Bounds on the magnetization curve of the spin-1/2 Heisenberg antiferromagnet on the bilayer dice lattice, J = (1, 1, 1)

Spins 1/2 sit on the infinite bilayer dice lattice. Its 2D cell has six sites (A1, A2, B1 to B4), and B2(1,0) is B2 shifted by (1,0) cells. Each cell's 15 bonds form three symmetry classes:
class 1, J₁ = 1: A1–B2, A1–B2(1,0), A1–B2(0,1), A1–B3, A1–B3(−1,0), A1–B3(0,−1), A2–B1, A2–B1(1,0), A2–B1(0,1), A2–B4, A2–B4(−1,0), A2–B4(0,−1) (in a layer, making separate nets)
class 2, J₂ = 1: B1–B2, B3–B4 (rungs, making dimers)
class 3, J₃ = 1: A1–A2 (rungs, making dimers)
H = Σ J Sᵢ·Sⱼ − h Σ Sᶻᵢ counts each bond once, with ħ = 1. Bound the ground-state energy per site e at every h ≥ 0, and the field h* at which all spins become polarized.

Decimal bounds and ranges are rounded outwards (lower ends down, upper ends up). Gaps come from the rounded bounds.

Let c₁, c₂, c₃ be the mean of ⟨S·S⟩ over each class, and m that of ⟨Sᶻ⟩, which by site letter is m = (1/3)m(A) + (2/3)m(B). Then e = 2c₁ + (1/3)c₂ + (1/6)c₃ − hm. A piece with total spin T has Tᶻ ≤ T, so any rising line under its levels, plotted against T, is an operator inequality in Tᶻ. Averaged over the piece's symmetry copies, it holds for these means in any state. S₁, S₂, … are a piece's spins as listed, and a sum of spins shares its letter with its quantum number.

The bond A1–B2 has levels −3/4, 1/4 at T = 0, 1, so c₁ ≥ max[−3/4, m(A) + m(B) − 3/4].
The bond B1–B2 likewise gives c₂ ≥ max[−3/4, 2m(B) − 3/4].
The bond A1–A2 likewise gives c₃ ≥ max[−3/4, 2m(A) − 3/4].
(a) On the six-arm star {A1, B2, B3, B2(1,0), B2(0,1), B3(−1,0), B3(0,−1)}, K = S₂+…+S₇ and T = S₁+K give S₁·K = (1/2)T(T+1) − (1/2)K(K+1) − 3/8. Its lowest level for each T is −1, −3/2, −2, 3/2 at T = 1/2, 3/2, 5/2, 7/2, and Tᶻ averages to m(A) + 6m(B). So
  6c₁ ≥ max[−2, (7/2)m(A) + 21m(B) − 43/4].
(b) On the seven-arm star {A1, A2, B2, B3, B2(1,0), B2(0,1), B3(−1,0), B3(0,−1)}, K = S₂+…+S₈ and T = S₁+K give S₁·K = (1/2)T(T+1) − (1/2)K(K+1) − 3/8. Its lowest level for each T is −3/4, −5/4, −7/4, −9/4, 7/4 at T = 0, 1, 2, 3, 4, and Tᶻ averages to 2m(A) + 6m(B). So
  6c₁ + c₃ ≥ max[−9/4, 8m(A) + 24m(B) − 57/4].

Minimizing e under these, with c₁ ≤ 1/4, c₂ ≤ 1/4, c₃ ≤ 1/4, |m(A)| ≤ 1/2 and |m(B)| ≤ 1/2, gives a broken line:
h | optimal c₁, c₂, c₃ | optimal m(A), m(B) | e ≥
0 to 1 | −1/3, −3/4, −1/4 | 1/4, 0 | −23/24 − (1/12)h
1 to 2 | −1/3, −5/12, −1/4 | 1/4, 1/6 | −61/72 − (7/36)h
2 to 23/8 | −1/3, 1/12, −1/4 | 0, 5/12 | −49/72 − (5/18)h
23/8 to 25/4 | −29/108, 11/108, −23/36 | 1/18, 23/54 | −395/648 − (49/162)h
above 25/4 | 1/4, 1/4, 1/4 | 1/2, 1/2 | 5/8 − (1/2)h
As e is concave in h, and its slope is at least −1/2, only the corners need proof, each by a positive combination of the inequalities:
  h = 0: e = (1/3)c₂ + c₁ + (1/6)(6c₁ + c₃) ≥ −1/4 − 1/3 − 3/8 = −23/24
  h = 1: e = (1/3)(c₂ − 2m(B)) + (1/6)(c₃ − 2m(A)) + 2c₁ ≥ −1/4 − 1/8 − 2/3 = −25/24
  h = 2: e = (2/3)(c₁ − m(A) − m(B)) + (1/3)(c₂ − 2m(B)) + (1/3)c₁ + (1/6)(6c₁ + c₃) ≥ −1/2 − 1/4 − 1/9 − 3/8 = −89/72
  h = 23/8: e = (9/10)(c₁ − m(A) − m(B)) + (1/3)(c₂ − 2m(B)) + (1/120)(12c₁ − 7m(A) − 42m(B)) + (1/6)(6c₁ + c₃) ≥ −27/40 − 1/4 − 43/240 − 3/8 = −71/48
  h = 25/4: e = (7/5)(c₁ − m(A) − m(B)) + (1/3)(c₂ − 2m(B)) + (1/6)(c₃ − 2m(A)) + (1/20)(12c₁ − 7m(A) − 42m(B)) ≥ −21/20 − 1/4 − 1/8 − 43/40 = −5/2

Trial states give upper bounds. In the cone state the spins have azimuth 0° at A1, 180° at A2, 0° at B1, 180° at B2, 180° at B3, 0° at B4 in every cell, and one polar angle θ. So e ≤ −(5/8) sin²θ + (5/8) cos²θ − (1/2)h cos θ, which is least at cos θ = (1/5)h, up to 1.
State 1 has A1, B1 and B4 down and the rest up: c₁ = −1/4, c₂ = −1/4, c₃ = −1/4 and m = 0, so e ≤ −5/8.
State 2 has all spins up: c₁ = 1/4, c₂ = 1/4, c₃ = 1/4 and m = 1/2, so e ≤ 5/8 − (1/2)h.

The pieces are added one at a time below. Gaps are relative to 0.625, the size of the trial energy at h = 0. The last column is what the inequalities allow once e is at most the trial energy, before that is rounded.
h | e ≥ from bonds | with (a) | with (b) | e ≤ | gap | m over its saturated value
0 | −1.875 | −1.042 | −0.959 | −0.625 (state 1) | 53% | ≤ 0.60
1 | −1.875 | −1.042 | −1.042 | −0.675 (cone) | 59% | ≤ 0.70
2 | −1.875 | −1.320 | −1.237 | −0.825 (cone) | 66% | ≤ 0.79
3 | −2.042 | −1.598 | −1.517 | −1.075 (cone) | 71% | 0.07 to 0.88
4 | −2.209 | −1.875 | −1.820 | −1.425 (cone) | 63% | 0.25 to 0.96
5 | −2.375 | −2.153 | −2.122 | −1.875 (state 2) | 40% | 0.42 to 1.00
6 | −2.542 | −2.431 | −2.425 | −2.375 (state 2) | 8.0% | 0.57 to 1.00

Above h = 25/4 the lower bound equals the polarized state's energy, so h* ≤ 25/4. The cone is lower than that state up to h = 5. Small tilts εu, with u = −2, 2, −1, 1, 1, −1 on A1, A2, B1, B2, B3, B4, do better. As Σ(uᵢ − uⱼ)² is 108, 8 and 16 by class, they change a cell's energy by ε²/2 times hΣSᵢuᵢ² − ΣJSᵢSⱼ(uᵢ − uⱼ)² = 6h − 33, which is negative for h < 11/2. So 5.500 ≤ h* ≤ 6.250.